Raising a lower bound with T1 and T2 operators, a few at a time: 7 electrons in 5 orbitals of the radical F[N]Cl

The radical ClFN (SMILES F[N]Cl). It lies in the xy plane. Bond lengths in Å: N–Cl 1.64. We keep 7 electrons in 5 atom-centred combinations of ROHF/def2-SVP orbitals of the doublet, and freeze the other 26. They are 1 = sp(N→Cl), 2 = sp(Cl→N), 3 = pz(Cl), 4 = p(Cl), 5 = pz(N).

Let a_p and b_p remove an up and a down electron from orbital p, and E_pq = a_p†a_q + b_p†b_q. Then H = Σ h_pq E_pq + ½ Σ (pq|rs) (E_pq E_rs − δ_qr E_ps) is defined by these rounded integrals, with h_pq = h_qp and (pq|rs) = (qp|rs) = (rs|pq). Any others are set to zero. That can drop small repulsion integrals. With that and the rounding, this H is only a model of the active space. Energies are in millihartree.
h11 = −3359, h22 = −3428, h33 = −3096, h44 = −3103, h55 = −2797, h12 = −488, h14 = −7, h24 = −5, h35 = −114
(11|11) = 906, (11|22) = 458, (11|33) = 339, (11|44) = 345, (11|55) = 689, (22|22) = 637, (22|33) = 508, (22|44) = 508, (22|55) = 358, (33|33) = 541, (33|44) = 478, (33|55) = 289, (44|44) = 534, (44|55) = 289, (55|55) = 702
(12|12) = 19, (13|13) = 2, (14|14) = 3, (15|15) = 62, (23|23) = 43, (24|24) = 44, (25|25) = 4, (34|34) = 30, (35|35) = 3
(11|12) = 27, (11|14) = 3, (11|24) = 3, (11|35) = 8, (22|12) = 39, (22|35) = 11, (33|12) = 12, (33|35) = 2, (44|12) = 12, (44|24) = −2, (44|35) = 2, (55|12) = 3
(12|35) = 6, (13|15) = 5, (13|25) = 2, (14|24) = 2, (15|23) = 13, (15|25) = 3, (23|25) = 8

E₀ is the lowest energy of this finite-basis H for 7 electrons with total spin 1/2. ⟨H⟩ is linear in the moments γ_pq = ⟨E_pq⟩ and Γ(pq|rs) = ⟨E_pq E_rs⟩ − δ_qr γ_ps, the spin-free one- and two-electron reduced density matrices (RDMs). As H is real, we can take the state to be real, with γ_pq = γ_qp and Γ(pq|rs) = Γ(rs|pq) = Γ(qp|sr). Minimizing ⟨H⟩ over all values of the moments that meet a chosen set of necessary conditions is a semidefinite program, and gives a lower bound (the variational 2-RDM method, or bootstrap).

Our operators are the excitations E_pq, the triplet excitations M_pq = √6 b_p†a_q, the singlet pairs S_pq = b_q a_p + b_p a_q, the triplet pairs T_pq = √6 a_q a_p, the hole pairs S† and T†, and c_p = √2 a_p and c†. The square roots only clear fractions. Averaging a state over all directions of its spin leaves γ and Γ unchanged, so we always do so, for trial states too. Then γ and Γ determine the averages of our operators' products, through ⟨a_p†a_q⟩ = γ_pq/2, ⟨a_p†b_r†b_s a_q⟩ = [2Γ(pq|rs) + Γ(ps|rq)]/6 and ⟨a_p†a_r†a_s a_q⟩ = [Γ(pq|rs) − Γ(ps|rq)]/6, and the same with a and b exchanged.

The N-representability conditions that we impose are:
- Sum rules, two for the number of electrons and one for the total spin: Σ γ_pp = 7, Σ_r Γ(pq|rr) = 6γ_pq and Σ Γ(pq|qp) = −12.
- The square O†O has ⟨O†O⟩ ≥ 0 for every real combination O of the operators in a chosen basis, so that their moment matrix ⟨A†B⟩ is positive semidefinite. It has a block for each type of operator, and the constant 1 counts as type E. Complete blocks give the P (S, T), Q (S†, T†) and G (E, M) conditions.

For a cubic operator O, the three-body terms cancel in the anticommutator {O†, O} = O†O + OO†, which we take as its square. So ⟨{O†, O}⟩ ≥ 0 is one more condition on the same moments (Erdahl). Cubic operators in the basis get blocks of their own, with entries ⟨{A†, B}⟩. The blocks Ec and Ma hold the products E_pq c_r (spin 1/2) and M_pq a_r (spin 3/2), and if complete they give the T2 condition. Sc and Ta hold S_pq c_r (spin 1/2) and T_pq a_r (spin 3/2), and give T1. Not all are independent, as S_pq c_r + S_qr c_p + S_rp c_q = 0. As in the T2′ condition, block Ec can also take linear operators L′ and L″, through ⟨(O + L′)†(O + L′) + (O + L″)(O + L″)†⟩ ≥ 0. We still write this as ⟨{O†, O}⟩, counting L′ and L″ among O's terms and marking them, as in c1′ and c1″.

This H is small enough to diagonalize, so we do that first. To make a trial state, we take the main kets of the exact lowest state, and optimize and round their amplitudes. This trial state, which we don't normalize, gives an upper bound. In its kets, pq creates the singlet pair a_p†b_q† + a_q†b_p†, pp creates a_p†b_p†, and a lone p creates a_p†.
ψ = 200|12 33 44 5⟩ + 174|11 33 44 5⟩ + 146|22 33 44 5⟩ − 69|22 44 55 3⟩ − 62|12 44 55 3⟩ − 40|11 44 55 3⟩ + 14|15 33 44 2⟩ − 7|11 22 33 5⟩ − 7|11 22 44 5⟩ + 4|11 22 44 3⟩ + |23 44 55 1⟩
Its energy is U ≈ −13812.436, and its correlation energy, counted from the determinant of its most occupied natural orbitals, is 24. The orbitals hold 1.04, 0.96, 1.90, 2.00 and 1.10 electrons. By the gap we mean U minus the lower bound, and by a gain or loss a rise or fall of the lower bound. We also use E₀ to judge our progress and decide when to stop.

We start with every linear and quadratic operator in the basis. The bound is then −13814.808.

At each step we look for single operators or small groups that would rule out the current minimizer, and shortlist them, mainly by cheap estimates that use ψ. We try each candidate by solving again, and keep the one that raises the bound most per operator. Those that we show or work through are picked afterwards: the winner, and a sample that favours large gains and violations. Choices are made before rounding, and ties or very near ties are broken arbitrarily. Gains, losses and computed bounds follow from the rounded gaps, so a very small gain or loss shows as zero. Moments, matrix entries, weights and other diagnostics are each rounded from unrounded values, so they can disagree in the last digits, or show as zero when small. Numbers are computed in floating point unless they are called proved. Proved bounds are rounded outwards, and the windows between them come from the printed numbers, as do percentages. By the minimizer we mean the optimal moments, taken near their analytic centre if they aren't unique.

In tables, O combines the new operators, and perhaps some already in the basis, so that its square has a negative average at the minimizer.

Steps 1 to 3, showing only what we keep:
step | gap | add | O | ⟨{O†, O}⟩ | in ψ | gain
1 | 2.372 | E51c2, E52c1 | E51c2 − 0.7 E52c1 | −0.027 | 0.016 | 0.655
2 | 1.717 | M11a5, M22a5 | M22a5 + 0.9 M11a5 | −0.014 | 0.0033 | 0.221
3 | 1.496 | E31c2 | E51c2 − 0.7 E52c1 − 0.08 E31c2 | −0.0028 | 0.016 | 0.092

The dual solution is a certificate: it writes ⟨H⟩ as the bound plus nonnegative terms, such as weighted squares. A term's slack is its value in ψ, so the slacks add up to the gap and show where the bound, or ψ, falls short. In a tight certificate, an operator's square can therefore have a large weight only if the operator nearly annihilates ψ. A certificate's split into squares isn't unique, so squares that we quote in different places can come from different splits.

Step 4. The gap is 1.404. We try 50 candidates, and show 6.
Terms with most slack, taking at most one from each block: the square of T12† − 0.06 T35† + 0.04 T14† + … with weight 104 has 0.42; the square of E51c2 − 0.73 E52c1 − 0.06 E31c2 with weight 34 has 0.36.
Gains from some candidates: E32c1, E51c1 and E52c2 → 0.105; M11a2, M21a2, M51a3, M51a5 and M52a3 → 0.204; M51a2 → 0.044; S11c2, S22c1, S33c2 and S44c1 → 0.172; S11c2, S22c1, S33c2, S44c1 and S55c2 → 0.303; S11c2, S22c1 and S44c1 → 0.092.
A larger group can help where its members can't. So when progress is slow, we may also add many of a block's operators at once, and repeatedly drop those that the certificate needs least. Of the groups along the way that are small enough for one step (never over 14) and keep over 15% of the gain that the pruning starts with, we take the one that gains most per operator. Blocks that are hardly violated or lack fewer than four operators are left out. A dash means that the operators added gain too little to be worth pruning, or that pruning left no such group. In block Ec the pruning starts from only 64 of the missing operators.
block | lowest eigenvalue if complete | missing operators | gain from all | group left by pruning | its gain | per operator
Ec | −0.015 | 132 | 1.333 | – | – | –
Ma | −0.0068 | 48 | 0.571 | M11a2, M21a2, M51a2, M51a3, M51a5, M52a3 | 0.256 | 0.043
Sc | −0.018 | 50 | 0.674 | S11c2, S22c1, S33c1, S35c1, S44c1, S55c2 | 0.369 | 0.062
We keep S11c2, S22c1, S33c1, S35c1, S44c1 and S55c2.

Step 5. The gap is 1.035. We try 51 candidates, and show 7.
Slack in each block or other part of the certificate, leaving out any that rounds to zero: E 0.20, M 0.11, S† 0.11, T† 0.26, Ec 0.26, Ma 0.05, Sc 0.05.
Terms with most slack: the square of E51c2 − 0.77 E52c1 − 0.05 E31c2 with weight 35 has 0.26; the square of T12† + 0.07 T14† − 0.07 T35† + … with weight 60 has 0.24; the square of E11 − 0.87 E22 − 0.8 E12 + 0.71 E21 + … with weight 156 has 0.18.
Gains from some candidates: E23c1 → 0.022; E34c1 → 0.003; M31a2 → 0.039; S15c2 and S25c1 → 0.009; S25c3 → 0.010; S35c2 → 0.042; S55c1 → 0.032.
We again add many operators at once and prune them. In block Ec the pruning starts from only 64 of the missing operators.
block | lowest eigenvalue if complete | missing operators | gain from all | group left by pruning | its gain | per operator
Ec | −0.012 | 132 | 0.965 | E11c5, E15c1, E22c5, E25c2 | 0.294 | 0.074
Ma | −0.0042 | 48 | 0.353 | M11a2, M21a2, M31a2, M51a3, M51a5, M52a3 | 0.146 | 0.024
Sc | −0.010 | 44 | 0.305 | S15c2, S15c3, S22c3, S22c5, S23c1, S25c1, S25c3, S35c2, S55c1 | 0.247 | 0.027
We keep E11c5, E15c1, E22c5 and E25c2.

Steps 6 and 7, showing only what we keep:
step | gap | add | O | ⟨{O†, O}⟩ | in ψ | gain
6 | 0.741 | S35c2 | S55c2 − 0.5 S35c1 − 0.26 S35c2 + 0.12 S33c1 | −0.0036 | 0.0037 | 0.058
7 | 0.683 | E13c1 | E15c1 + 0.85 E25c2 + 0.5 E11c5 + 0.43 E22c5 − 0.02 E13c1 | −0.00060 | 0.0020 | 0.040

If a square averages to −v at the minimizer, forcing it up to zero should raise the bound by about kv²/2, where k is its stiffness. A new operator often gains more than that, since it allows other squares too. One extra solve gives the stiffness of every square: 1/k = gᵀ(∇²Φ)⁻¹g, where g is the gradient of that average with respect to the independent moments, and Φ = −μ Σ log det is the interior-point solver's barrier, summed over the blocks and scalar inequalities, at the central path's point with μ = gap/200.

Step 8. The gap is 0.643. We try 50 candidates, and show 8.
Slack by part: E 0.22, M 0.01, S† 0.12, T† 0.05, Ec 0.11, Ma 0.04, Sc 0.09.
Terms with most slack: the square of E11 − 0.84 E22 − 0.78 E12 − 0.75 + … with weight 163 has 0.20; the square of E15c1 + 0.85 E25c2 + 0.5 E11c5 + 0.43 E22c5 + … with weight 72 has 0.11; the square of S55c2 − 0.58 S35c1 + 0.3 S11c2 − 0.15 S35c2 + … with weight 25 has 0.07.
add | lowest eigenvector of the enlarged matrix | eigenvalue −v | eigenvector's square in ψ | k | kv²/2 | gain
E11c3 | 0.7 E15c1 + 0.6 E25c2 + 0.3 E11c5 − 0.011 E11c3 + … | −0.00020 | 0.00063 | 1700000 | 0.034 | 0.025
E32c1, E51c1, E52c2 | 0.5 E51c2 + 0.4 E52c2 − 0.4 E51c1 − 0.4 E31c2 + … | −0.0094 | 0.0027 | 1000 | 0.044 | 0.045
E51c1, E52c2 | 0.6 E51c2 − 0.5 E52c1 + 0.4 E52c2 − 0.4 E51c1 + … | −0.0059 | 0.0070 | 830 | 0.014 | 0.023
M11a3 | 0.7 M22a5 + 0.7 M11a5 + 0.012 M11a3 | −0.00025 | 0.00047 | 770000 | 0.024 | 0.015
M12a3 | 0.7 M22a5 + 0.7 M11a5 + 0.021 M12a3 | −0.00042 | 0.00058 | 440000 | 0.039 | 0.024
M22a3 | 0.7 M22a5 + 0.7 M11a5 − 0.013 M22a3 | −0.00029 | 0.00045 | 530000 | 0.022 | 0.017
S23c5 | 0.8 S55c2 − 0.5 S35c1 − 0.1 S35c2 − 0.03 S23c5 + … | −0.00053 | 0.0016 | 100000 | 0.014 | 0.016
S55c1 | 0.6 S55c2 + 0.5 S11c2 − 0.4 S55c1 + 0.4 S22c1 + … | −0.0026 | 0.00058 | 3800 | 0.013 | 0.040
We keep S55c1, which takes three electrons from sp(N→Cl) and pz(N). The new certificate has S55c1 in the square of S55c2 − 0.42 S35c1 + 0.34 S22c1 − 0.26 S55c1 + …, with weight 25, and its cross terms with S55c1 supply 11 of the coefficient 16 of Γ(11|35) in ⟨H⟩.

Step 9. The gap is 0.603. We try 51 candidates, and show 8.
The minimizer has Γ(25|52) = −0.471 (−0.482 in ψ; coefficient 4 in ⟨H⟩, counting every term with this moment) and Γ(11|22) = 0.597 (0.590 in ψ). For A = M22a5, B = M11a5 and C = M41a3,
⟨{A†, A}⟩ = 3γ22 − 3Γ(22|22) − Γ(22|55) − 2Γ(25|52) = 1.61716
⟨{A†, B}⟩ = −Γ(11|22) − 2Γ(12|21) = −1.751226, ⟨{B†, B}⟩ = 3γ11 − 3Γ(11|11) − Γ(11|55) − 2Γ(15|51) = 1.89641
⟨{A†, C}⟩ = 0, ⟨{B†, C}⟩ = −2Γ(14|35) − Γ(15|34) = −0.0048, ⟨{C†, C}⟩ = 3γ44 + Γ(11|33) − 2Γ(11|44) − Γ(13|31) − Γ(14|41) − 2Γ(33|44) − Γ(34|43) = 0.20
So O = A + 0.923B + 0.02C has ⟨{O†, O}⟩ = −0.000094, against 0.0012 in ψ.
Adding M41a3 would give the enlarged matrix the lowest eigenvalue −0.000054, whose eigenvector's square has stiffness 750000, which suggests a gain of 0.001. It gains 0.002.
Other candidates:
add | eigenvector | −v | in ψ | k | kv²/2 | gain
E11c3 | 0.7 E15c1 + 0.6 E25c2 + 0.3 E11c5 − 0.012 E11c3 + … | −0.00024 | 0.00070 | 1300000 | 0.037 | 0.029
E12c3 | 0.7 E15c1 + 0.6 E25c2 + 0.3 E11c5 − 0.011 E12c3 + … | −0.00021 | 0.00071 | 1500000 | 0.033 | 0.026
E32c1, E51c1, E52c2 | 0.5 E31c2 − 0.4 E32c1 − 0.4 E52c2 + 0.4 E51c1 + … | −0.0069 | 0.0021 | 1100 | 0.026 | 0.033
c3′ | 0.7 E15c1 + 0.6 E25c2 + 0.3 E11c5 − 0.012 c3′ + … | −0.00018 | 0.00072 | 2200000 | 0.036 | 0.024
M12a3 | 0.7 M22a5 + 0.7 M11a5 + 0.021 M12a3 | −0.00042 | 0.00059 | 420000 | 0.037 | 0.023
M21a5 | 0.7 M22a5 + 0.7 M11a5 − 0.009 M21a5 | −0.000090 | 0.00062 | 940000 | 0.004 | 0.005
S33c2 | 0.9 S55c2 − 0.4 S35c1 − 0.1 S55c1 − 0.06 S33c2 + … | −0.00047 | 0.00091 | 96000 | 0.011 | 0.013
We keep E11c3, which takes two electrons from sp(N→Cl) and pz(Cl) and puts one into sp(N→Cl). The new certificate has E11c3 in the square of E15c1 + 0.86 E25c2 + 0.5 E11c5 − 0.015 E11c3 + …, with weight 69.

Step 10. The gap is 0.574. We try 51 candidates, and show 7.
The minimizer has Γ(25|52) = −0.473 (−0.482 in ψ; coefficient 4 in ⟨H⟩) and Γ(11|22) = 0.597 (0.590 in ψ). For A = M22a5, B = M11a5 and C = M12a3,
⟨{A†, A}⟩ = 3γ22 − 3Γ(22|22) − Γ(22|55) − 2Γ(25|52) = 1.62011
⟨{A†, B}⟩ = −Γ(11|22) − 2Γ(12|21) = −1.75166, ⟨{B†, B}⟩ = 3γ11 − 3Γ(11|11) − Γ(11|55) − 2Γ(15|51) = 1.89390
⟨{A†, C}⟩ = −2Γ(12|53) − Γ(13|52) = −0.356, ⟨{B†, C}⟩ = Γ(12|53) − Γ(13|52) = 0.359, ⟨{C†, C}⟩ = 3γ11 − 2Γ(11|22) − 2Γ(11|33) − Γ(12|21) − Γ(13|31) + Γ(22|33) − Γ(23|32) = 1.04
So O = A + 0.92B + 0.02C has ⟨{O†, O}⟩ = −0.00056, against 0.00092 in ψ.
Adding M12a3 would give eigenvalue −0.00032 and stiffness 530000, so we expect 0.027. It gains 0.018.
Other candidates:
add | eigenvector | −v | in ψ | k | kv²/2 | gain
E15c2, E25c1 | 0.6 E15c1 + 0.5 E25c2 + 0.4 E11c5 + 0.3 E22c5 + … | −0.0015 | 0.0023 | 20000 | 0.023 | 0.038
E32c1, E51c1, E52c2 | 0.5 E31c2 − 0.4 E52c2 + 0.4 E51c1 − 0.4 E51c2 + … | −0.0080 | 0.0020 | 1200 | 0.038 | 0.040
M11a3 | 0.7 M22a5 + 0.7 M11a5 + 0.011 M11a3 | −0.00021 | 0.00045 | 870000 | 0.019 | 0.012
S13c5, S33c2 | 0.8 S55c2 − 0.5 S35c1 + 0.1 S33c1 − 0.1 S55c1 + … | −0.0011 | 0.00064 | 43000 | 0.026 | 0.030
S15c3, S33c2 | 0.8 S55c2 − 0.5 S35c1 + 0.1 S33c1 − 0.1 S55c1 + … | −0.0012 | 0.00068 | 39000 | 0.028 | 0.030
S33c2 | 0.9 S55c2 − 0.4 S35c1 − 0.2 S55c1 − 0.06 S33c2 + … | −0.00044 | 0.00089 | 100000 | 0.010 | 0.012
We keep E15c2 and E25c1. The new certificate has E25c1 in the square of E15c1 + 0.86 E25c2 + 0.51 E11c5 + 0.44 E22c5 + 0.018 E25c1 + …, with weight 74, and its cross terms with E25c1 supply 5.2 of the coefficient 6 of Γ(15|52) in ⟨H⟩.

Step 11. The gap is 0.536. We try 51 candidates, and show 10.
The minimizer has Γ(25|52) = −0.474 (−0.482 in ψ; coefficient 4 in ⟨H⟩) and Γ(11|22) = 0.597 (0.590 in ψ). For A = M22a5, B = M11a5 and C = M51a2,
⟨{A†, A}⟩ = 3γ22 − 3Γ(22|22) − Γ(22|55) − 2Γ(25|52) = 1.62186
⟨{A†, B}⟩ = −Γ(11|22) − 2Γ(12|21) = −1.751213, ⟨{B†, B}⟩ = 3γ11 − 3Γ(11|11) − Γ(11|55) − 2Γ(15|51) = 1.89089
⟨{A†, C}⟩ = 3Γ(15|25) = 0.01121, ⟨{B†, C}⟩ = −3Γ(15|25) = −0.01121, ⟨{C†, C}⟩ = 3γ55 + Γ(11|22) − 2Γ(11|55) − Γ(12|21) − Γ(15|51) − 2Γ(22|55) − Γ(25|52) = 0.0049
So O = A + 0.925B − 0.2C has ⟨{O†, O}⟩ = −0.00013, against 0.00085 in ψ.
Adding M51a2 would give eigenvalue −0.000075 and stiffness 1200000, so we expect 0.003. It gains 0.005.
Other candidates:
add | eigenvector | −v | in ψ | k | kv²/2 | gain
E35c5 | 0.7 E15c1 + 0.6 E25c2 + 0.3 E11c5 + 0.03 E35c5 + … | −0.000067 | 0.00067 | 3600000 | 0.008 | 0.010
E43c1 | 0.7 E15c1 + 0.6 E25c2 + 0.3 E11c5 + 0.03 E43c1 + … | −0.00014 | 0.00076 | 270000 | 0.003 | 0.006
E45c1 | 0.7 E15c1 + 0.6 E25c2 + 0.3 E11c5 − 0.012 E45c1 + … | −0.00012 | 0.00074 | 370000 | 0.003 | 0.006
M11a3 | 0.7 M22a5 + 0.7 M11a5 + 0.012 M11a3 | −0.00025 | 0.00043 | 880000 | 0.028 | 0.015
S13c5 | 0.9 S55c2 − 0.5 S35c1 − 0.2 S55c1 − 0.03 S13c5 + … | −0.00063 | 0.00083 | 89000 | 0.018 | 0.019
S13c5, S23c5 | 0.8 S55c2 − 0.5 S35c1 − 0.2 S13c5 − 0.2 S55c1 + … | −0.0015 | 0.00085 | 34000 | 0.038 | 0.042
S15c3 | 0.9 S55c2 − 0.4 S35c1 − 0.2 S55c1 + 0.03 S15c3 + … | −0.00065 | 0.00086 | 82000 | 0.017 | 0.019
S15c3, S23c5, S33c2 | 0.9 S55c2 − 0.4 S35c1 + 0.2 S15c3 + 0.2 S23c5 + … | −0.0023 | 0.0010 | 18000 | 0.048 | 0.054
S15c3, S25c3 | 0.9 S55c2 − 0.3 S35c1 + 0.2 S15c3 − 0.2 S35c2 + … | −0.0017 | 0.0011 | 24000 | 0.035 | 0.042
We keep S13c5 and S23c5. The new certificate has S13c5 in the square of S55c2 − 0.59 S35c1 − 0.22 S55c1 − 0.15 S13c5 + …, with weight 28, and its cross terms with S13c5 supply 17 of the coefficient 26 of Γ(15|32) in ⟨H⟩.

Step 12. The gap is 0.494. We try 51 candidates, and show 9.
The minimizer has Γ(25|52) = −0.476 (−0.482 in ψ; coefficient 4 in ⟨H⟩) and Γ(11|22) = 0.596 (0.590 in ψ). For A = M22a5, B = M11a5 and C = M31a2,
⟨{A†, A}⟩ = 3γ22 − 3Γ(22|22) − Γ(22|55) − 2Γ(25|52) = 1.62606
⟨{A†, B}⟩ = −Γ(11|22) − 2Γ(12|21) = −1.752103, ⟨{B†, B}⟩ = 3γ11 − 3Γ(11|11) − Γ(11|55) − 2Γ(15|51) = 1.88791
⟨{A†, C}⟩ = Γ(13|25) + 2Γ(15|23) = 0.02607, ⟨{B†, C}⟩ = −2Γ(13|25) − Γ(15|23) = −0.02702, ⟨{C†, C}⟩ = 3γ33 + Γ(11|22) − 2Γ(11|33) − Γ(12|21) − Γ(13|31) − 2Γ(22|33) − Γ(23|32) = 0.0069
So O = A + 0.926B − 0.2C has ⟨{O†, O}⟩ = −0.00014, against 0.00092 in ψ.
Adding M31a2 would give eigenvalue −0.000081 and stiffness 660000, so we expect 0.002. It gains 0.003.
Other candidates:
add | eigenvector | −v | in ψ | k | kv²/2 | gain
E22c3, E23c2 | 0.6 E15c1 + 0.5 E25c2 − 0.3 E13c1 + 0.3 E11c5 + … | −0.0011 | 0.00054 | 25000 | 0.015 | 0.026
E32c1, E51c1, E52c2 | 0.6 E31c2 − 0.6 E32c1 + 0.3 E51c1 − 0.3 E52c2 + … | −0.0028 | 0.00050 | 5800 | 0.023 | 0.022
E45c2 | 0.7 E15c1 + 0.6 E25c2 + 0.3 E11c5 + 0.013 E45c2 + … | −0.00015 | 0.00075 | 280000 | 0.003 | 0.007
c3″ | 0.7 E15c1 + 0.6 E25c2 + 0.3 E11c5 + 0.03 c3″ + … | −0.000041 | 0.00061 | 5300000 | 0.004 | 0.006
M12a3 | 0.7 M22a5 + 0.7 M11a5 + 0.015 M12a3 | −0.00022 | 0.00042 | 910000 | 0.022 | 0.014
M21a3 | 0.7 M22a5 + 0.7 M11a5 − 0.013 M21a3 | −0.00020 | 0.00041 | 990000 | 0.020 | 0.013
M22a3 | 0.7 M22a5 + 0.7 M11a5 − 0.012 M22a3 | −0.00024 | 0.00036 | 840000 | 0.024 | 0.015
S33c2 | 0.8 S55c2 − 0.5 S35c1 − 0.1 S11c2 − 0.07 S33c2 + … | −0.00046 | 0.00053 | 81000 | 0.009 | 0.012
We keep M22a3, which takes two electrons from sp(Cl→N) and pz(Cl) and puts one into sp(Cl→N).

Step 13. The gap is 0.479. We try 57 candidates, and show 9.
Slack by part: E 0.192, S† 0.092, T† 0.032, Ec 0.096, Ma 0.024, Sc 0.043.
Terms with most slack: the square of E11 − 0.78 E22 − 0.76 E12 − 0.92 + … with weight 174 has 0.19; the square of E15c1 + 0.86 E25c2 + 0.51 E11c5 + 0.44 E22c5 + … with weight 71 has 0.10; the square of S12† + 0.62 S11† + 0.6 S22† + 0.27 S44† + … with weight 123 has 0.05.
The minimizer has Γ(11|22) = 0.596 (0.590 in ψ) and Γ(25|52) = −0.477 (−0.482 in ψ; coefficient 4 in ⟨H⟩). For A = M22a5, B = M11a5, C = M22a3 and D = M24a5,
⟨{A†, A}⟩ = 3γ22 − 3Γ(22|22) − Γ(22|55) − 2Γ(25|52) = 1.62742
⟨{A†, B}⟩ = −Γ(11|22) − 2Γ(12|21) = −1.752107, ⟨{B†, B}⟩ = 3γ11 − 3Γ(11|11) − Γ(11|55) − 2Γ(15|51) = 1.88678
⟨{A†, C}⟩ = −Γ(22|35) − 2Γ(23|52) = 0.0256, ⟨{B†, C}⟩ = 0, ⟨{C†, C}⟩ = 3γ22 − 3Γ(22|22) − Γ(22|33) − 2Γ(23|32) = 1.76
⟨{A†, D}⟩ = −3Γ(22|24) + Γ(24|55) − Γ(25|54) = 0.0079, ⟨{B†, D}⟩ = −Γ(11|24) − 2Γ(12|41) = −0.0254, ⟨{C†, D}⟩ = Γ(24|35) − Γ(25|34) = −0.01, ⟨{D†, D}⟩ = 3γ22 − 2Γ(22|44) − 2Γ(22|55) − Γ(24|42) − Γ(25|52) + Γ(44|55) − Γ(45|54) = 1.61
So O = A + 0.93B − 0.015C + 0.01D has ⟨{O†, O}⟩ = −0.00015, against 0.00076 in ψ.
Adding M24a5 would give eigenvalue −0.000082 and stiffness 620000, so we expect 0.002. It gains 0.004.
Other candidates:
add | eigenvector | −v | in ψ | k | kv²/2 | gain
E22c3, E23c2 | 0.6 E15c1 + 0.5 E25c2 − 0.3 E13c1 + 0.3 E11c5 + … | −0.0011 | 0.00051 | 25000 | 0.015 | 0.027
E32c1, E51c1, E52c2 | 0.6 E31c2 − 0.6 E32c1 + 0.3 E51c1 − 0.3 E52c2 + … | −0.0026 | 0.00050 | 5800 | 0.020 | 0.019
E43c2 | 0.7 E15c1 + 0.6 E25c2 + 0.3 E11c5 − 0.04 E43c2 + … | −0.00015 | 0.00072 | 300000 | 0.003 | 0.007
E45c2 | 0.7 E15c1 + 0.6 E25c2 + 0.3 E11c5 + 0.013 E45c2 + … | −0.00015 | 0.00073 | 280000 | 0.003 | 0.008
M12a3, M12a5, M53a5 | 0.7 M22a5 + 0.7 M11a5 + 0.2 M12a3 + 0.1 M22a3 + … | −0.00024 | 0.00071 | 130000 | 0.004 | 0.008
M14a5 | 0.7 M22a5 + 0.7 M11a5 − 0.007 M14a5 + … | −0.000093 | 0.00043 | 640000 | 0.003 | 0.005
S33c2 | 0.8 S55c2 − 0.5 S35c1 − 0.1 S11c2 − 0.06 S33c2 + … | −0.00044 | 0.00051 | 87000 | 0.008 | 0.012
S55c4 | 0.8 S55c2 − 0.5 S35c1 − 0.2 S55c1 + 0.012 S55c4 + … | −0.00013 | 0.00072 | 220000 | 0.002 | 0.004
We keep E22c3 and E23c2.

Step 14. The gap is 0.452. We try 51 candidates, and show 7.
The minimizer has Γ(25|52) = −0.477 (−0.482 in ψ; coefficient 4 in ⟨H⟩) and Γ(11|22) = 0.595 (0.590 in ψ). For A = M22a5, B = M11a5, C = M22a3 and D = M14a5,
⟨{A†, A}⟩ = 3γ22 − 3Γ(22|22) − Γ(22|55) − 2Γ(25|52) = 1.62820
⟨{A†, B}⟩ = −Γ(11|22) − 2Γ(12|21) = −1.752192, ⟨{B†, B}⟩ = 3γ11 − 3Γ(11|11) − Γ(11|55) − 2Γ(15|51) = 1.88606
⟨{A†, C}⟩ = −Γ(22|35) − 2Γ(23|52) = 0.0258, ⟨{B†, C}⟩ = 0, ⟨{C†, C}⟩ = 3γ22 − 3Γ(22|22) − Γ(22|33) − 2Γ(23|32) = 1.76
⟨{A†, D}⟩ = −2Γ(12|24) − Γ(14|22) = 0.0193, ⟨{B†, D}⟩ = −3Γ(11|14) + Γ(14|55) − Γ(15|54) = −0.0016, ⟨{C†, D}⟩ = 0, ⟨{D†, D}⟩ = 3γ11 − 2Γ(11|44) − 2Γ(11|55) − Γ(14|41) − Γ(15|51) + Γ(44|55) − Γ(45|54) = 1.69
So O = A + 0.93B − 0.015C − 0.01D has ⟨{O†, O}⟩ = −0.00019, against 0.00077 in ψ.
Adding M14a5 would give eigenvalue −0.00010 and stiffness 630000, so we expect 0.003. It gains 0.005.
Other candidates:
add | eigenvector | −v | in ψ | k | kv²/2 | gain
E32c1, E51c1, E52c2 | 0.6 E31c2 − 0.5 E32c1 + 0.4 E51c1 − 0.3 E52c2 + … | −0.0017 | 0.00065 | 10000 | 0.014 | 0.014
M11a3 | 0.7 M22a5 + 0.7 M11a5 − 0.2 M22a3 − 0.2 M11a3 | −0.00047 | 0.00027 | 140000 | 0.015 | 0.022
M11a3, M12a5, M21a3 | 0.7 M22a5 + 0.6 M11a5 − 0.2 M11a3 − 0.1 M22a3 + … | −0.00072 | 0.00032 | 68000 | 0.018 | 0.029
M42a3 | 0.7 M22a5 + 0.7 M11a5 − 0.022 M42a3 + … | −0.000058 | 0.00039 | 780000 | 0.001 | 0.003
M44a5 | 0.7 M22a5 + 0.7 M11a5 + 0.2 M44a5 + … | −0.000068 | 0.00032 | 370000 | 0.001 | 0.003
S33c2 | 0.7 S55c2 − 0.6 S35c1 − 0.2 S11c2 − 0.06 S33c2 + … | −0.00030 | 0.00054 | 69000 | 0.003 | 0.005
We keep M11a3, which takes two electrons from sp(N→Cl) and pz(Cl) and puts one into sp(N→Cl).

Step 15. The gap is 0.430. We try 57 candidates, and show 7.
Gains from some candidates: E21c5 → 0.004; E25c4 → 0.007; E45c1 → 0.006; E45c2 → 0.007; M14a5 → 0.005; S33c2 → 0.005; S35c4 → 0.003.
We again add many operators at once and prune them. In block Ec the pruning starts from only 64 of the missing operators.
block | lowest eigenvalue if complete | missing operators | gain from all | group left by pruning | its gain | per operator
Ec | −0.0043 | 122 | 0.361 | – | – | –
Ma | −0.0014 | 46 | 0.041 | M12a3, M12a5, M21a3, M53a5 | 0.019 | 0.0048
Sc | −0.00050 | 40 | 0.011 | – | – | –
We keep E25c4, which takes two electrons from p(Cl) and pz(N) and puts one into sp(Cl→N).

Step 16. The gap is 0.423. We try 53 candidates, and show 5.
Gains from some candidates: E31c1, E32c1, E51c1 and E52c2 → 0.023; E31c1 and E51c1 → 0.001; M12a3, M12a5 and M21a3 → 0.013; M12a3, M12a5, M21a3 and M53a5 → 0.019; S33c2 → 0.006.
We again add many operators at once and prune them. In block Ec the pruning starts from only 64 of the missing operators.
block | lowest eigenvalue if complete | missing operators | gain from all | group left by pruning | its gain | per operator
Ec | −0.0043 | 121 | 0.354 | – | – | –
Ma | −0.0014 | 46 | 0.037 | M12a3, M12a5, M21a3, M53a5 | 0.019 | 0.0048
Sc | −0.00043 | 40 | 0.009 | – | – | –
We keep E31c1, E32c1, E51c1 and E52c2.

Step 17. The gap is 0.400. We try 59 candidates, and show 7.
add | eigenvector | −v | in ψ | k | kv²/2 | gain
E12c3, E21c3 | 0.6 E31c2 + 0.5 E31c1 + 0.4 E51c1 − 0.3 E32c1 + … | −0.000089 | 0.0011 | 370000 | 0.001 | 0.003
E21c3, E21c5, E23c1 | 0.6 E15c1 + 0.4 E25c2 + 0.3 E11c5 + 0.2 E23c1 + … | −0.00066 | 0.00070 | 41000 | 0.009 | 0.027
M12a5, M21a3 | 0.7 M22a5 + 0.6 M11a5 − 0.2 M11a3 − 0.1 M21a3 + … | −0.00032 | 0.00025 | 120000 | 0.006 | 0.011
M12a5, M21a3, M33a5 | 0.7 M22a5 + 0.6 M11a5 − 0.2 M11a3 − 0.2 M21a3 + … | −0.00041 | 0.00023 | 79000 | 0.007 | 0.013
M21a3, M21a5 | 0.7 M22a5 + 0.6 M11a5 − 0.2 M11a3 − 0.1 M21a3 + … | −0.00021 | 0.00038 | 150000 | 0.003 | 0.008
M42a5 | 0.7 M22a5 + 0.7 M11a5 − 0.1 M22a3 + 0.007 M42a5 + … | −0.000064 | 0.00025 | 730000 | 0.001 | 0.003
S33c2, S35c4 | 0.8 S55c2 − 0.4 S35c1 − 0.2 S55c1 − 0.1 S11c2 + … | −0.00010 | 0.00044 | 210000 | 0.001 | 0.002
We keep E21c3, E21c5 and E23c1.

Step 18. The gap is 0.373. We try 56 candidates, and show 9.
add | eigenvector | −v | in ψ | k | kv²/2 | gain
E13c2, E33c3 | 0.5 E31c2 + 0.4 E15c1 + 0.3 E25c2 + 0.3 E51c1 + … | −0.000040 | 0.00062 | 640000 | 0.001 | 0.003
E32c2 | 0.6 E31c2 + 0.5 E31c1 + 0.4 E51c1 + 0.2 E32c2 + … | −0.00022 | 0.00064 | 170000 | 0.004 | 0.009
E35c5 | 0.6 E15c1 + 0.5 E25c2 + 0.3 E11c5 + 0.023 E35c5 + … | −0.000026 | 0.00037 | 3300000 | 0.001 | 0.003
E55c5 | 0.6 E15c1 + 0.5 E25c2 + 0.3 E11c5 − 0.009 E55c5 + … | −0.000035 | 0.00036 | 3400000 | 0.002 | 0.004
c5′, c3″ | 0.6 E15c1 − 0.5 c3″ + 0.5 E25c2 + 0.2 E11c5 + … | −0.00032 | 0.00036 | 150000 | 0.008 | 0.016
M24a5 | 0.7 M22a5 + 0.7 M11a5 − 0.1 M22a3 + 0.006 M24a5 + … | −0.000065 | 0.00024 | 820000 | 0.002 | 0.003
M41a5 | 0.7 M22a5 + 0.7 M11a5 − 0.1 M22a3 − 0.007 M41a5 + … | −0.000061 | 0.00024 | 870000 | 0.002 | 0.003
M42a5 | 0.7 M22a5 + 0.7 M11a5 − 0.1 M22a3 + 0.007 M42a5 + … | −0.000068 | 0.00025 | 720000 | 0.002 | 0.003
S33c2 | 0.8 S55c2 − 0.5 S35c1 − 0.2 S11c2 − 0.04 S33c2 + … | −0.00012 | 0.00042 | 160000 | 0.001 | 0.002
We keep E32c2, which takes two electrons from sp(Cl→N) and puts one into pz(Cl).

Step 19. The gap is 0.364. We try 56 candidates, and show 8.
add | eigenvector | −v | in ψ | k | kv²/2 | gain
E33c3 | 0.6 E31c2 + 0.4 E31c1 + 0.3 E51c1 − 0.03 E33c3 + … | −0.000059 | 0.00050 | 540000 | 0.001 | 0.005
E44c5, E45c4 | 0.9 E45c4 + 0.4 E44c5 + 0.03 E15c1 + 0.03 E11c5 + … | −0.00055 | 0.000021 | 61000 | 0.009 | 0.009
E55c5 | 0.6 E15c1 + 0.5 E25c2 + 0.3 E11c5 − 0.007 E55c5 + … | −0.000024 | 0.00028 | 5300000 | 0.002 | 0.004
c5′, c3″ | 0.6 E15c1 + 0.5 E25c2 − 0.5 c3″ + 0.2 E11c5 + … | −0.00022 | 0.00033 | 200000 | 0.005 | 0.012
M12a5, M21a5 | 0.7 M22a5 + 0.7 M11a5 + 0.1 M21a5 + 0.1 M12a5 + … | −0.00037 | 0.000061 | 63000 | 0.004 | 0.011
M12a5, M21a5, M42a5 | 0.7 M22a5 + 0.7 M11a5 + 0.09 M21a5 + 0.09 M12a5 + … | −0.00042 | 0.00011 | 62000 | 0.005 | 0.014
M42a5 | 0.7 M22a5 + 0.7 M11a5 − 0.1 M22a3 + 0.007 M42a5 + … | −0.000068 | 0.00024 | 740000 | 0.002 | 0.003
S33c2 | 0.8 S55c2 − 0.5 S35c1 − 0.2 S11c2 − 0.05 S33c2 + … | −0.00019 | 0.00047 | 130000 | 0.002 | 0.004
We keep c5′ and c3″.

Step 20. The gap is 0.352. We try 50 candidates, and show 8.
Slack by part: E 0.191, M 0.002, S† 0.064, T† 0.005, Ec 0.043, Ma 0.012, Sc 0.035.
add | eigenvector | −v | in ψ | k | kv²/2 | gain
E43c2 | 0.6 E15c1 + 0.5 E25c2 + 0.3 E11c5 − 0.03 E43c2 + … | −0.000067 | 0.00024 | 590000 | 0.001 | 0.003
E44c5, E45c4 | 0.9 E45c4 + 0.4 E44c5 − 0.1 c3″ + 0.05 E15c1 + … | −0.00056 | 0.000022 | 56000 | 0.009 | 0.010
E53c5 | 0.6 E31c2 + 0.4 E51c1 + 0.4 E31c1 − 0.005 E53c5 + … | −0.000020 | 0.00056 | 370000 | <0.001 | 0.000
E55c3 | 0.7 E31c2 + 0.4 E31c1 + 0.4 E51c1 + 0.02 E55c3 + … | −0.000032 | 0.00054 | 340000 | <0.001 | 0.001
M12a5, M21a5 | 0.7 M22a5 + 0.7 M11a5 + 0.1 M21a5 + 0.1 M12a5 + … | −0.00069 | 0.00016 | 51000 | 0.012 | 0.026
M14a5 | 0.7 M22a5 + 0.7 M11a5 − 0.08 M22a3 − 0.006 M14a5 + … | −0.000063 | 0.00023 | 940000 | 0.002 | 0.003
S33c2 | 0.8 S55c2 − 0.5 S35c1 − 0.2 S11c2 − 0.04 S33c2 + … | −0.00015 | 0.00043 | 170000 | 0.002 | 0.003
S35c4 | 0.8 S55c2 − 0.4 S35c1 − 0.2 S55c1 + 0.005 S35c4 + … | −0.000047 | 0.00048 | 300000 | <0.001 | 0.001
We keep M12a5 and M21a5.

At steps 10 and 13 we also tried adding many operators at once and pruning them, but got no better small group. With 40 operators added, the bound is −13812.762 and the gap is 0.326. We stop here to keep the program small.

To judge what completing one block would gain, we can add up kv²/2 over the negative eigenvectors that it would have at the last minimizer:
block | lowest eigenvalue | Σ kv²/2 | gain
Ec | −0.0024 | 0.17 | 0.257
Ma | −0.00079 | 0.006 | 0.013
Sc | −0.00017 | 0.002 | 0.005
Ta | 0.0028 | 0 | 0.000
Completing every cubic block would leave a gap of 0.069.

To see which of the first 18 choices still matter, we take each out of the final basis in turn:
operators | gain when added | loss if removed now
E51c2, E52c1 | 0.655 | 0.014
M11a5, M22a5 | 0.221 | 0.291
E31c2 | 0.092 | 0.019
S11c2, S22c1, S33c1, S35c1, S44c1, S55c2 | 0.369 | 0.470
E11c5, E15c1, E22c5, E25c2 | 0.294 | 0.392
S35c2 | 0.058 | 0.019
E13c1 | 0.040 | 0.047
S55c1 | 0.040 | 0.041
E11c3 | 0.029 | 0.043
E15c2, E25c1 | 0.038 | 0.060
S13c5, S23c5 | 0.042 | 0.006
M22a3 | 0.015 | 0.006
E22c3, E23c2 | 0.027 | 0.081
M11a3 | 0.022 | 0.005
E25c4 | 0.007 | 0.005
E31c1, E32c1, E51c1, E52c2 | 0.023 | 0.037
E21c3, E21c5, E23c1 | 0.027 | 0.060
E32c2 | 0.009 | 0.008

Call an orbital full if it holds over 1.5 electrons in ψ, empty if under 0.5, and otherwise half-full. This is what the bound loses when a whole class of operators is taken out of the basis, leaving aside the constant and any linear operators:
block | takes electrons from | puts them into | operators | loss
Ec | full, half-full | half-full | 7 | 0.158
Ec | half-full, half-full | half-full | 11 | 1.315
Ec | half-full, half-full | full | 4 | 0.049
Ma | full, half-full | half-full | 2 | 0.007
Ma | half-full, half-full | half-full | 4 | 0.291
Sc | half-full, half-full, half-full | – | 4 | 0.470
Sc | full, half-full, half-full | – | 4 | 0.148
Sc | full, full, half-full | – | 2 | 0.401

A cheaper search takes the candidate with the highest score per operator at each step, without trying the others. Let −v be the lowest eigenvalue that the candidate's block would have at the minimizer, and s the average in ψ of that eigenvector's square. To offset the factors √6, we divide the violations in blocks Ma and Ta by 1.5 before comparing them. From the same start, each score picks up to 15 operators, and stops sooner if it finds no candidate that fits. These are its picks, and the gap after each:
By the violation v: E51c2 and E52c1 → 1.717; M51a2 → 1.647; E31c2 and E32c1 → 1.485; E51c1 and E52c2 → 1.427; M11a5 and M22a5 → 1.272; S11c2, S22c1, S33c1 and S44c1 → 1.164; S35c2 and S55c2 → 0.967.
By the relative violation v/(v + s): M51a2 → 2.350; M11a5 and M22a5 → 2.064; M41a4 → 2.063; M42a4 → 2.063; M44a5 → 2.010; E51c2 and E52c1 → 1.441; M12a5 and M21a5 → 1.366; M31a2 → 1.313; E31c1 → 1.236; M11a3 → 1.218; M12a3 → 1.193; M22a3 → 1.178.
By their product v²/(v + s): E51c2 and E52c1 → 1.717; M11a5 and M22a5 → 1.496; S11c2, S22c1, S33c2 and S44c1 → 1.312; S55c2 → 1.159; S35c1 → 1.109; S35c2 and S55c1 → 1.066; S15c3 and S33c1 → 1.024; S23c5 → 0.998.
By the estimate kv²/2, capped at gap × v/(v + s): E51c2 and E52c1 → 1.717; E31c2 → 1.628; M11a5 and M22a5 → 1.404; S11c2, S22c1, S33c2 and S44c1 → 1.232; S35c2 and S55c2 → 1.006; M31a2 → 0.962; E23c2 → 0.943; M51a2 → 0.924; S55c1 → 0.901.
The search above, which also added many operators at once and pruned them, left 0.741 after 15 operators.

The sum-of-squares certificate for the conditions that we chose, rounded to rational numbers and verified in exact arithmetic, proves E₀ ≥ −13812.763. These are some of its main squares:
weight | operator | slack
161 | E11 − 0.84 E22 − 0.78 E12 + 0.71 E21 + … | 0.175
131 | S12† + 0.61 S11† + 0.6 S22† + 0.11 S55† + … | 0.032
62 | E15c1 + 0.82 E25c2 − 0.48 c3″ + 0.45 E11c5 + … | 0.039
41 | M22a5 + 0.94 M11a5 + 0.09 M21a5 + 0.09 M12a5 + … | 0.001
24 | S55c2 − 0.42 S55c1 − 0.37 S35c1 + 0.24 S22c1 + … | 0.011
10 | E31c2 + 0.58 E51c1 + 0.57 E31c1 + 0.35 E32c2 + … | 0.010
To see why M22a5 and M11a5 go together, note that M22a5|12 33 44 5⟩ = −M11a5|12 33 44 5⟩ and M22a5|15 33 44 2⟩ = M11a5|12 33 44 5⟩. In ψ, |12 33 44 5⟩ and |15 33 44 2⟩ have amplitudes 200 and 14, so they cancel in M22a5 + 0.93 M11a5. Its square averages to 0.001 in ψ, against 1.6 for M22a5 alone.
Note that S55c2|22 44 55 3⟩ = −2 S35c1|12 33 44 5⟩. These kets have amplitudes −69 and 200 in ψ, so they cancel in S55c2 − 0.69 S35c1. Its square averages to 0.039 in ψ, against 0.49 for S55c2 alone.
Note that (E31c1)†|22 33 44 5⟩ = −(E31c2)†|12 33 44 5⟩. These kets have amplitudes 146 and 200 in ψ, so they cancel in the adjoint of E31c1 + 0.73 E31c2. Its square averages to 0.058 in ψ, against 0.35 for E31c1 alone.

With the trial state, we have proved −13812.763 ≤ E₀ ≤ −13812.436, a window of 0.327, or 1.4% of ψ's correlation energy. Our earlier diagonalization gave E₀ ≈ −13812.477, so the lower bound is off by 0.286 and the upper by 0.041.